Ground-space overlaps and the gap of a 5-state chain with a matrix-product ground state

On an infinite chain with the states |0⟩, |1⟩, |2⟩, |3⟩, |4⟩, Ω has amplitudes ⋯A(s₁)A(s₂)⋯, where
A(0) = [[2,2,0], [−1,1,0], [0,0,−2]]
A(1) = [[0,0,2], [0,0,1], [2,−2,0]]
A(2) = [[0,0,1], [0,0,−1], [−2,1,0]]
A(3) = [[1,1,0], [2,1,0], [0,0,−1]]
A(4) = [[2,−1,0], [1,1,0], [0,0,−1]]
In H = Σhᵢ, each h projects 2 adjacent sites on the kernel of their density matrix in Ω. Bound the bulk gap Δ.

All bounds are rounded outwards (lower ones down, upper ones up). Percentages come from the printed bounds.

The entries of A(s₁)A(s₂) give the 2-site states that occur in Ω:
(1,1): 2|00⟩ + 6|03⟩ + 6|04⟩ + 4|11⟩ − 4|12⟩ + 2|21⟩ − 2|22⟩ + |30⟩ + 3|33⟩ + 3|34⟩ + 5|40⟩ + 3|44⟩
(1,2): 6|00⟩ + 4|03⟩ − 4|11⟩ + 2|12⟩ − 2|21⟩ + |22⟩ + 3|30⟩ + 2|33⟩ + 3|40⟩ + |43⟩ − 3|44⟩
(1,3): 6|01⟩ − 4|10⟩ − 2|13⟩ − 2|14⟩ − 2|20⟩ − |23⟩ − |24⟩ + 3|31⟩ + 3|41⟩ + 3|42⟩
(2,1): −3|00⟩ + |03⟩ − |04⟩ + 2|11⟩ − 2|12⟩ − 2|21⟩ + 2|22⟩ + 3|30⟩ + 4|33⟩ + 5|34⟩ + |40⟩ + 3|43⟩ + 3|44⟩
(2,2): −|00⟩ + 2|04⟩ − 2|11⟩ + |12⟩ + 2|21⟩ − |22⟩ + 5|30⟩ + 3|33⟩ − |34⟩ + 3|40⟩ + 2|43⟩
(2,3): −|01⟩ − 2|02⟩ − 2|10⟩ − |13⟩ − |14⟩ + 2|20⟩ + |23⟩ + |24⟩ + 5|31⟩ + |32⟩ + 3|41⟩
(3,1): −4|01⟩ + 4|02⟩ + 6|10⟩ − 2|13⟩ + 2|14⟩ − 5|20⟩ − 3|24⟩ − 2|31⟩ + 2|32⟩ − 2|41⟩ + 2|42⟩
(3,2): 4|01⟩ − 2|02⟩ + 2|10⟩ − 4|14⟩ − 3|20⟩ − |23⟩ + 3|24⟩ + 2|31⟩ − |32⟩ + 2|41⟩ − |42⟩
(3,3): 4|00⟩ + 2|03⟩ + 2|04⟩ + 2|11⟩ + 4|12⟩ − 3|21⟩ − 3|22⟩ + 2|30⟩ + |33⟩ + |34⟩ + 2|40⟩ + |43⟩ + |44⟩
They span 9 of 25 dimensions. Products of length 2 span all 3×3 matrices and 3 sites have exactly 9 zero-energy states. So on any longer stretch those differ only by their end indices, and Ω is the infinite chain's only one.

Lower bounds. Let εₘ be the least nonzero level of m consecutive terms with open ends. Terms more than 1 apart commute, so their products are ≥ 0, and ‖h‖ ≤ 1. Squaring the block and adding its translates, as Knabe did, then gives Δ ≥ (mεₘ − 1)/(m − 1), which no length below makes positive. A semidefinite program also finds a γ for which H² − γH splits into positive m-term pieces and positive distant products, so Δ ≥ γ.
m | largest matrix | εₘ ≥ | unknowns in the program | γ | seconds
2 | 63 | 0.1755 | 72 | fails (≈ −0.27) | 0.08
3 | 313 | 0.1477 | 3422 | 0.0509 | 14

The transfer map E(X) = ΣA(s)XA(s)ᵀ is [[9,3,3,6,5], [2,5,−1,2,1], [2,−1,5,2,1], [6,2,2,3,2], [8,−6,−6,5,6]] on X₁₁,X₁₂,X₂₁,X₂₂,X₃₃ and [[−7,−4,2,−3], [−1,−4,4,−3], [2,−3,−7,−4], [4,−3,−1,−4]] on X₁₃,X₂₃,X₃₁,X₃₂. From (x − 6)(x² + 12x + 56)(x² + 10x + 4)(x⁴ − 22x³ + 77x² + 30x + 108) = 0 its top eigenvalue is λ = 17.48, with left eigenvector L = [[1,0.06766,0], [0.06766,0.6254,0], [0,0,0.5565]] and right R = [[1,0.2836,0], [0.2836,0.5833,0], [0,0,0.6548]]. The next in modulus is −9.58, so the correlation length is 1.66.

Inner products of n-site ground states are entries of Eⁿ, here block by block:
E²: [[169,21,21,109,93], [46,30,−6,31,24], [46,−6,30,31,24], [96,20,20,63,52], [126,−26,−26,69,74]]; [[45,47,−41,37], [7,17,−43,11], [−41,37,45,47], [−43,11,7,17]]
E³: [[3003,251,251,1890,1663], [840,212,−4,537,460], [840,−4,212,537,460], [1738,182,182,1105,958], [2036,−32,−32,1229,1160]]; [[−296,−356,528,−260], [−108,0,372,56], [528,−260,−296,−356], [372,56,−108,0]]
They fix δ = ‖G_XY G_YZ − G_XYZ‖, where G projects on the zero-energy states of adjacent stretches X, Y, Z. Following Fannes, Nachtergaele and Werner, cover the chain by blocks XY of m terms, s = |X| = |Z| sites apart. Each is at least εₘ(1 − G), and those projectors add up to an operator with gap at least 1 − 2δ. Averaging over the s placements gives Δ ≥ (s/m)εₘ(1 − 2δ):
2+1+2 sites: δ ≤ 0.728, no bound
2+2+2 sites: δ ≤ 0.403, Δ ≥ (2/3)·0.1477·0.194 ≥ 0.0191
Nachtergaele's martingale method instead sorts an excitation by the leftmost site Z at which it leaves the ground space. If YZ has n sites and m terms, X is infinite and δ√n < 1, then Δ ≥ εₘ(1 − δ√n)²/m:
∞+2+1 sites: δ ≤ 0.398, δ√3 ≤ 0.69, Δ ≥ 0.1755·0.31²/2 ≥ 0.00843
∞+3+1 sites: δ ≤ 0.219, δ√4 ≤ 0.438, Δ ≥ 0.1477·0.562²/3 ≥ 0.0155

One site has density matrix [[0.343,0,0,0.154,0.131], [0,0.177,−0.035,0,0], [0,−0.035,0.094,0,0], [0.154,0,0,0.212,0.149], [0.131,0,0,0.149,0.174]]. A single mode Σₓe^(ikx)(Oₓ − ⟨O⟩)Ω is orthogonal to Ω, so Δ is at most its energy f/S, where f and S are the Fourier sums over all x of ⟨O₀†HOₓ⟩ and of the connected Cₓ = ⟨O₀†Oₓ⟩. Cₓ and S come from unrounded values. The 9 best distinct bounds from the |s⟩⟨t|, with k the best multiple of π/2 or π/3 for each O:
O | ⟨O⟩ | C₀, C₁, C₂ | f | k | S | Δ ≤
|0⟩⟨1| | 0 | 0.177, −0.0435, 0.0236 | 0.164 − 0.000205 cos k | π | 0.348 | 0.472
|0⟩⟨2| | 0 | 0.0937, −0.0203, −0.00129 | 0.08112 − 0.01141 cos k | 2π/3 | 0.1247 | 0.697
|0⟩⟨3| | 0.154 | 0.189, 0.0252, 0.00917 | 0.1558 − 0.02996 cos k | 0 | 0.2664 | 0.473
|0⟩⟨4| | 0.131 | 0.157, 0.0546, 0.0137 | 0.1381 + 0.02871 cos k | 0 | 0.3085 | 0.541
|1⟩⟨0| | 0 | 0.343, −0.0435, 0.0236 | 0.3581 + 0.07485 cos k | π | 0.5137 | 0.552
|1⟩⟨3| | 0 | 0.212, −0.00918, 0.00295 | 0.219 + 0.0931 cos k | π | 0.249 | 0.506
|1⟩⟨4| | 0 | 0.174, −0.0157, 0.00844 | 0.1551 + 0.06109 cos k | π | 0.2496 | 0.377
|2⟩⟨4| | 0 | 0.174, −0.00875, 0.00464 | 0.2070 + 0.04300 cos k | π | 0.2055 | 0.799
|3⟩⟨3| | 0.212 | 0.167, 0.0205, 0.0106 | 0.203 − 0.0103 cos k | 0 | 0.238 | 0.810
Optimizing a plane wave of one tensor that replaces the A's on 1, 2, 3 sites (36, 180, 900 parameters, 7 s) gives Δ ≤ 0.0977, 0.0859, 0.0845 at k = π.

So 0.0509 ≤ Δ ≤ 0.0845, a width of 40% of the upper bound. Overlapping blocks reach 23% of the upper bound, and the martingale method 18%.